22 spin-polarized electrons on Haldane's sphere at 2l = 33 with softened Coulomb repulsion in the n = 1 level

N = 22 spin-polarized electrons share the 34 orbitals of one Landau level on a sphere, a finite shell with l = 33/2. That is the value 2l = (3/2) N of the conjugate Laughlin ν = 2/3 state. With n_m the number of pairs of angular momentum 2l − m (m odd), and Haldane's pseudopotentials V_m as coefficients,
H = 0.3821 n₁ + 0.3051 n₃ + 0.248 n₅ + 0.2144 n₇ + 0.1927 n₉ + 0.1776 n₁₁ + 0.1664 n₁₃ + 0.1579 n₁₅ + 0.1513 n₁₇ + 0.1461 n₁₉ + 0.142 n₂₁ + 0.1387 n₂₃ + 0.1362 n₂₅ + 0.1343 n₂₇ + 0.1329 n₂₉ + 0.1321 n₃₁ + 0.1318 n₃₃.
These are the rounded values for 1/√(r² + 1) (in units of e²/εℓ) in the n = 1 Landau level, with r the chord in magnetic lengths ℓ and radius √(31/2). There is no neutralizing background. Bound the ground-state energy E.

Bounds are rounded outwards (lower ones down, upper ones up), and the certificate's constant down. Gaps come from the printed numbers, and the shares of the excess are rounded to sum to 100%.

The 17 numbers n_m ≥ 0 sum to 231. Spread evenly over the pair states they give 49.736, the mean energy of all 5.5×10⁸ states. The occupations 0011111111111000000001111111111100 of the L_z orbitals give E ≤ 49.020. An unrestricted determinant (0.8 s) gives E ≤ 48.935. Gaps to the best upper bound are given as shares of the 0.801 gained below that mean.

Minimizing ⟨H⟩ over mean n_m, under conditions that every state obeys, bounds E from below. The rank-k density multipole has the square G_k = 22 + 2 Σ R_k(m) n_m ≥ 0, where the 6j symbol in R_k(m) = 34(−1)^m{33/2 33/2 33−m; 33/2 33/2 k} makes it a polynomial in x = (33 − m)(34 − m)/577.5 − 1: R₁ = x, R₂ = (1155 x² + 2 x − 385)/768. The twelve holes form h_m = n_m − (5/17) w_m ≥ 0 pairs in a channel of w_m states, so n₁ ≥ 325/17, n₃ ≥ 305/17, n₅ ≥ 285/17 and so on.
With G₁ alone, the minimum 42.658 has n₉ ≈ 108.13 and n₁₁ ≈ 122.87, where R₁ ≈ 0.039, −0.124 and G₁ = 0. Dually, with rounded multipliers, every V_m ≥ 0.1890 + 0.0928 R₁, and Σ R_k n_m ≥ −11, so E ≥ 231·0.1890 − 11·0.0928 ≥ 42.638.
With G₁ and G₂ alone, the minimum 46.264 has n₅ ≈ 42.10, n₇ ≈ 132.28 and n₃₃ ≈ 56.61, where R₂ ≈ −0.252, −0.431, 1.000 and G₁ = G₂ = 0. Dually, again with rounded multipliers, every V_m ≥ 0.2088 + 0.1283 R₁ + 0.0513 R₂, so E ≥ 231·0.2088 − 11·0.1796 ≥ 46.257.
With G₁, …, G₃ alone, the minimum 48.284 has n₁ ≈ 14.08, n₅ ≈ 109.42, n₁₇ ≈ 12.27 and n₁₉ ≈ 95.24, where R₃ ≈ 0.192, −0.446, 0.426, 0.314 and G₁ = G₂ = G₃ = 0.
With G₁, …, G₄ alone, the minimum 48.592 has n₁ ≈ 22.13, n₅ ≈ 87.12, n₁₅ ≈ 78.23, n₁₇ ≈ 22.75 and n₃₃ ≈ 20.77, where R₄ ≈ −0.118, −0.139, −0.122, −0.330, 1.000 and G₁ = G₂ = G₃ = G₄ = 0.
Each row gives the bound, and the multipole that its minimum violates most, both from unrounded n_m.
conditions | E ≥ | gap | worst multipole | time
G_k, k ≤ 1 | 42.658 | 784% | G₂ = −204 | <1 ms
G_k, k ≤ 2 | 46.264 | 333% | G₃ = −209 | 1 ms
G_k, k ≤ 3 | 48.284 | 81% | G₄ = −101 | 2 ms
G_k, k ≤ 4 | 48.592 | 43% | G₂₇ = −69 | 3 ms
G_k, k ≤ 5 | 48.595 | 42% | G₇ = −80 | 3 ms
G_k, k ≤ 6 | 48.595 | 42% | G₇ = −80 | 4 ms
G_k, k ≤ 8 | 48.616 | 40% | G₉ = −103 | 5 ms
G_k, k ≤ 10 | 48.666 | 34% | G₁₆ = −45 | 8 ms
G_k, k ≤ 12 | 48.672 | 33% | G₂₂ = −31 | 10 ms
G_k, k ≤ 16 | 48.676 | 32% | G₂₃ = −18 | 20 ms
G_k, k ≤ 20 | 48.678 | 32% | G₂₃ = −6.2 | 30 ms
G_k, k ≤ 28 | 48.679 | 32% | G₃₁ = −2.9 | 50 ms
G_k, k ≤ 33 | 48.680 | 32% | all ≥ 0 | 90 ms
all G_k, holes | 48.706 | 29% | all ≥ 0 | 50 ms
Onsager's choice, subtracting the potential's own multipole expansion, gives 48.605 (gap 41%).

A rounded certificate for the full linear program subtracts
0.07076 G₁ + 0.03621 G₂ + 0.01384 G₃ + 0.00314 G₄ + 0.00044 G₇ + 0.00046 G₈ + 0.00018 G₉ + 0.00006 G₁₅ + 0.00017 G₁₆ + 0.00015 G₁₇ + 0.00012 G₁₈ + 0.00003 G₁₉ + 0.00349 h₃ + 0.00002 h₂₃ + 0.00006 h₂₅ + 0.00005 h₃₁
from H, leaving the constant −2.699209 and pair energies ≥ 0.222520. So E ≥ 231·0.222520 − 2.699209 ≥ 48.702. The best trial state's excess of 0.233 over that sits, by unrounded values, in G₂ (31%), G₃ (21%), G₁ (21%), h₃ (12%) and G₄ (7%), with the other 8% in smaller terms. The unrounded certificate, which isn't printed, proves the stronger 48.706.

For cubic O, O†O + OO† has no three-body part, so it constrains the n_m too. Its positivity for O = a†a†a† (T1: 45 blocks up to 6×6, 0.1 s) leaves the bound as it is. Adding O = a†a†a (T2: 49 blocks up to 17×17, 0.3 s) gives 48.781 (gap 19%). In all, 48.781 ≤ E ≤ 48.935, with the lower bound from the run with T2, whose own certificate isn't printed.

The mean n_m for m ≤ 19 at each optimum, and the structure factor from all the unrounded n_m (uncertified):
m | x | spread evenly | linear program | + T1, T2 | best trial
1 | 0.83 | 26.76 | 21.09 | 21.80 | 21.54
3 | 0.61 | 25.12 | 17.94 | 21.76 | 25.85
5 | 0.41 | 23.47 | 41.61 | 30.17 | 26.49
7 | 0.22 | 21.82 | 21.49 | 24.10 | 22.80
9 | 0.04 | 20.18 | 14.45 | 20.05 | 19.43
11 | −0.12 | 18.53 | 13.43 | 17.28 | 17.55
13 | −0.27 | 16.88 | 16.19 | 15.26 | 16.67
15 | −0.41 | 15.24 | 18.35 | 14.46 | 15.89
17 | −0.53 | 13.59 | 15.19 | 14.04 | 14.39
19 | −0.64 | 11.94 | 17.96 | 13.18 | 12.40
G_k/22 for k = 1, …, 12, linear program: 0, 0, 0, 0, 0.91, 1.80, 0, 0, 0, 0.44, 1.02, 0.92.
+ T1, T2: 0.00, 0.01, 0.07, 0.27, 1.06, 0.64, 0.39, 0.32, 0.34, 0.47, 0.61, 0.62.
Best trial: 0.03, 0.09, 0.16, 0.24, 0.65, 0.72, 0.57, 0.45, 0.50, 0.47, 0.44, 0.44.

Adding ⟨H⟩ ≤ 48.935 and extremizing each quantity proves that every ground state has 19.11 ≤ ⟨n₁⟩ ≤ 26.60, 17.94 ≤ ⟨n₃⟩ ≤ 34.24, 1.76 ≤ ⟨G₆⟩ ≤ 36.10 and G₁ ≤ 2.17. As L(L + 1) = 288.75 G₁, its angular momentum is L ≤ 24, out of a possible 132.